Saturation field of competing exchange on a modulated dice lattice, J = (−3, 1, 1, 0.5)

Spins 1/2 sit on an infinite dice lattice with a periodic pattern of couplings. Its 2D cell has nine sites (A1 to A3, B1 to B3, C1, C2, D), and C2(−1,0) is C2 shifted by (−1,0) cells. Each cell's 18 bonds form four symmetry classes:
class 1, J₁ = −3: A1–B1, A2–B3, A3–B2 (making dimers)
class 2, J₂ = 1: A1–C1, A1–C2, A2–C1, A2–C2(−1,0), A3–C1, A3–C2(0,−1) (making a connected net)
class 3, J₃ = 1: A1–B2(0,1), A1–B3, A2–B1(−1,0), A2–B2, A3–B1, A3–B3(1,−1) (making hexagons)
class 4, J₄ = 0.5: A1–D(0,1), A2–D, A3–D(1,0) (making three-arm stars)
H = Σ J Sᵢ·Sⱼ − h Σ Sᶻᵢ counts each bond once, with ħ = 1. Bound h*, the least h at which the fully polarized state is a ground state.

Bounds are rounded outwards (lower ones down, upper ones up). Gaps come from the printed bounds.

Let p₁, p₂, p₃, p₄ average the singlet projector Π = 1/4 − S·S by class, and n average ν = 1/2 − Sᶻ. A cell's energy exceeds the polarized state's by 9p₁ − 6p₂ − 6p₃ − 1.5 p₄ + 9hn. Since 0 ≤ Πᵢⱼ ≤ νᵢ + νⱼ, and the antiferromagnetic couplings sum to 4.5 at A1, 2 at B1, 3 at C1 and 1.5 at D, h* ≤ 4.5.

Give a magnon, or one flipped spin, the amplitudes u = −6, −6, −6, −1, −1, −1, 9, 9, 3 on A1, A2, A3, B1, B2, B3, C1, C2, D in every cell. A bond's Π is then (Δu)²/2, and by class Σ(Δu)² is 3 × 5² = 75, 6 × 15² = 1350, 6 × 5² = 150 and 3 × 9² = 243. So h* ≥ (−3 × 75 + 1350 + 150 + 0.5 × 243)/(2 × 282) = 931/376 > 2.476.

This optimized state lies below the polarized one for h under its entry, by interval arithmetic.
state | h* ≥
one magnon, with Bloch phases (0°, 0°) per cell | 2.477
A search for compact bound states of two, three or four magnons found none that beats one magnon.

Spread the coefficients of 9p₁ − 6p₂ − 6p₃ − 1.5 p₄ + 9hn over a cluster to make an operator W, perhaps with added terms whose weights cancel over equivalent places. If W ≥ 0, then summing its symmetry copies shows that no state lies below the polarized one, so h* ≤ h. Here are two of 24 clusters tried with tuned weights, each the best trade-off of bound and simplicity in its size range:
I, A1 with four of its six neighbours and two further sites: A1, B1, D(0,1), C1, C2, A3, A2(1,0)
II, a square with five of its ten neighbours: A1, B1, A3, C1, B2, A2, B3, D(1,0), A2(1,0)
The table has the best h at which a search by Newton's method certified each, to 0.001, with the number of free weights in brackets.
cluster | sites | equal weights | tuned weights | added pair terms | added three-site terms | gap relative to 2.477 | seconds
I | 7 | 3.084 | 2.761 (2) | 2.761 (4) | none free | 11% | 2
II | 9 | 2.810 | 2.478 (13) | 2.478 (47) | not run | 0.040% | 0.5

At h = 2.77, number the sites of I from 1 to 7 and share out these weights evenly:
Π, class 1, total 9: 9 over 1–2
Π, class 2, total −6: −3 over 1–4, 1–5; −3 over 4–6, 5–7
Π, class 3, total −6: −6 over 2–6, 2–7
Π, class 4, total −1.5: −1.5 over 1–3
ν, A sites, total 8.31: 1.5 over 1; 6.81 over 6, 7
ν, B sites, total 8.31: 8.31 over 2
ν, C sites, total 5.54: 5.54 over 4, 5
ν, D sites, total 2.77: 2.77 over 3
With 1 to 6 flipped spins, W's lowest levels are 0.013, 0.61, 2.2, 5.2, 8.8, 15, and no other sector of flipped spins goes below the least of them. Interval Cholesky factorization proves W ≥ 0.012 outside the polarized state, where it vanishes, so h* ≤ 2.77. The table's 2.761 comes from a separate certificate at that h, with the weights tuned to seven decimals.

The best upper bound is the table's entry for II with tuned weights, whose certificate isn't printed. So 2.477 ≤ h* ≤ 2.478. The two sides are only 0.001 apart.